Temple and Schur bounds for Cu₃Mn₂ as a fan of 3 triangles

Sites 1, 4 are Mn²⁺ (s = 5/2); sites 2, 3, 5 are Cu²⁺ (s = 1/2). H = Σ J Sᵢ·Sⱼ over 7 bonds (model values, cm⁻¹):
J = 26 on 1–2
J = 20 on 3–4
J = 10 on 1–5, 2–3, 4–5
J = −10 on 2–5, 3–5
Bound E(S), the lowest energy of total spin S, and find the ground state's spin.

Bounds are rounded outwards (lower ones down, upper ones up), and the squared elements w and the terms of Schur's sum are rounded up. Errors and differences come from the printed numbers.

With S(…) summing spins, H is H₀ = 26 S₁·S₂ + 20 S₃·S₄ + 10 S(1,2,3,4)·S₅ plus V = 10 S₂·S₃ − 20 S₂·S₅ − 20 S₃·S₅. If S(1,2), S(3,4) and S(1,2,3,4) have spins a, b and c, H₀ has Kambe's levels ε = 13 a(a+1) + 10 b(b+1) − 5 c(c+1) + 5 S(S+1) − 222.25. Piece by piece,
  10 S₂·S₃ ≥ −10×(1/2)×(1/2 + 1) = −7.5
  −20 S₂·S₅ ≥ −20×(1/2)×(1/2) = −5
  −20 S₃·S₅ ≥ −20×(1/2)×(1/2) = −5
So V ≥ −7.5 − 5 − 5 = −17.5.

By Weyl, a sector's nth level is at least its nth ε − 17.5; ρ is this bound for n = 2. Its first Kambe state has ⟨H⟩ = η ≥ E, where each bond of V adds J × projection factors × the dot product of the groups it joins. V's squared elements w to other states follow from 6j symbols, and only nonzero ones are listed. Temple gives E ≥ η − Σw/(ρ − η) if η < ρ. The Schur complement gives E ≥ L if L < ρ and Σ w/(ε − 17.5 − L) ≤ η − L.

S = 7/2, 8 multiplets: (a, b, c) = (2, 2, 4) at ε = −105.5, (2, 2, 3) at −65.5, (2, 3, 4) at −45.5, (3, 2, 4) at −27.5, …
  η = −105.5 + 10×(−1/6)×(−1/6)×4 − 20×(−1/12)×(−5/2) − 20×(−1/12)×(−5/2) = −2029/18, between −112.722223 and −112.722222, and ρ = −83.
  To (2, 3, 4) at −45.5: w = (4×10 − 3×20)²×25/10368 < 0.96451
  To (3, 2, 4) at −27.5: w = (4×10 − 3×20)²×25/10368 < 0.96451
  To (2, 3, 3) at −5.5: w = 20²×1/384 < 1.0417
  To (3, 2, 3) at 12.5: w = 20²×1/384 < 1.0417
  To (3, 3, 4) at 32.5: w = 10²×55/1296 < 4.2439
  Temple: E ≥ −112.722223 − 8.25632/29.722222 ≥ −113.0001.
  Schur: L = −112.8103 works, as 0.96451/49.8103 + 0.96451/67.8103 + 1.0417/89.8103 + 1.0417/107.8103 + 4.2439/127.8103 ≤ 0.019364 + 0.014224 + 0.011599 + 0.009663 + 0.033205 = 0.088055 ≤ 0.088077.

S = 5/2, 8 multiplets: (a, b, c) = (2, 2, 3) at ε = −100.5, (2, 2, 2) at −70.5, (2, 3, 3) at −40.5, (3, 2, 3) at −22.5, …
  η = −100.5 + 0 − 20×(−1/12)×(−2) − 20×(−1/12)×(−2) = −643/6, between −107.166667 and −107.166666, and ρ = −88.
  To (2, 3, 3) at −40.5: w = (10 − 20)²×1/24 < 4.1667
  To (3, 2, 3) at −22.5: w = (10 − 20)²×1/24 < 4.1667
  To (2, 3, 2) at −10.5: w = 20²×1/144 < 2.7778
  To (3, 2, 2) at 7.5: w = 20²×1/144 < 2.7778
  To (3, 3, 3) at 37.5: w = 10²×5/48 < 10.417
  Temple: E ≥ −107.166667 − 24.306/19.166666 ≥ −108.4349.
  Schur: L = −107.4579 works, as 4.1667/49.4579 + 4.1667/67.4579 + 2.7778/79.4579 + 2.7778/97.4579 + 10.417/127.4579 ≤ 0.084248 + 0.061768 + 0.03496 + 0.028503 + 0.081729 = 0.291208 ≤ 0.291233.

S = 3/2, 8 multiplets: (a, b, c) = (2, 2, 2) at ε = −95.5, (2, 2, 1) at −75.5, (2, 3, 2) at −35.5, (3, 2, 2) at −17.5, …
  η = −95.5 + 10×(−1/6)×(−1/6)×(−3) − 20×(−1/12)×(−3/2) − 20×(−1/12)×(−3/2) = −304/3, between −101.3333334 and −101.3333333, and ρ = −93.
  To (2, 3, 2) at −35.5: w = (2×10 − 3×20)²×1/144 < 11.1112
  To (3, 2, 2) at −17.5: w = (2×10 − 3×20)²×1/144 < 11.1112
  To (2, 3, 1) at −15.5: w = 20²×1/96 < 4.16667
  To (3, 2, 1) at 2.5: w = 20²×1/96 < 4.16667
  To (3, 3, 2) at 42.5: w = 10²×1/6 < 16.6667
  Temple: E ≥ −101.3333334 − 47.22244/8.3333333 ≥ −107.0001.
  Schur: L = −101.9658 works, as 11.1112/48.9658 + 11.1112/66.9658 + 4.16667/68.9658 + 4.16667/86.9658 + 16.6667/126.9658 ≤ 0.2269176 + 0.1659236 + 0.0604165 + 0.0479116 + 0.1312693 = 0.6324386 ≤ 0.6324666.

S = 1/2, 6 multiplets: (a, b, c) = (2, 2, 1) at ε = −90.5, (2, 2, 0) at −80.5, (2, 3, 1) at −30.5, (3, 2, 1) at −12.5, …
  η = −90.5 + 10×(−1/6)×(−1/6)×(−5) − 20×(−1/12)×(−1) − 20×(−1/12)×(−1) = −857/9, between −95.22223 and −95.22222, and ρ = −98.
  To (2, 3, 1) at −30.5: w = (10 − 3×20)²×7/648 < 27.01
  To (3, 2, 1) at −12.5: w = (10 − 3×20)²×7/648 < 27.01
  To (3, 3, 1) at 47.5: w = 10²×35/162 < 21.61
  Temple fails, as η ≥ ρ.
  Schur: L = −98.0001 works, as 27.01/50.0001 + 27.01/68.0001 + 21.61/128.0001 ≤ 0.5402 + 0.39721 + 0.16883 = 1.10624 ≤ 2.77787. Only L < ρ stops L from rising, although V doesn't couple the first state to the second.

Diagonalization certifies −112.783443 ≤ E(7/2) ≤ −112.783442. Errors from that upper end, relative to η − E ≈ −112.722222 + 112.783442 = 0.06122, with Schur and Ritz keeping the lowest Kambe states exactly:
  Weyl: ≥ −123 (16688%)
  Temple: ≥ −113.0001 (354%)
  1 state: ≥ −112.8103 (44%), ≤ −112.722222 (100%)
  2 states: ≥ −112.8104 (44%), ≤ −112.722222 (100%)
  3 states: ≥ −112.8009 (29%), ≤ −112.7364 (77%)
  5 states: ≥ −112.7902 (11%), ≤ −112.7561 (45%)
  7 states: ≥ −112.783443 (<0.01%), ≤ −112.783442 (<0.01%)
Schur's bound holds at every size, but need not rise with it.
Second-order perturbation theory, −112.722222 − 0.96451/60 − 0.96451/78 − 1.0417/100 − 1.0417/118 − 4.2439/138 ≈ −112.8007, is too low by 28% of η − E.

For other spins Weyl gives E(9/2) ≥ −78 from (2, 2, 4), E(11/2) ≥ −13 from (2, 3, 5), E(13/2) ≥ 70 from (3, 3, 6). So S = 7/2 is lowest, by between −107.4579 + 112.783442 = 5.325542 and −107.166666 + 112.783443 = 5.616777 cm⁻¹.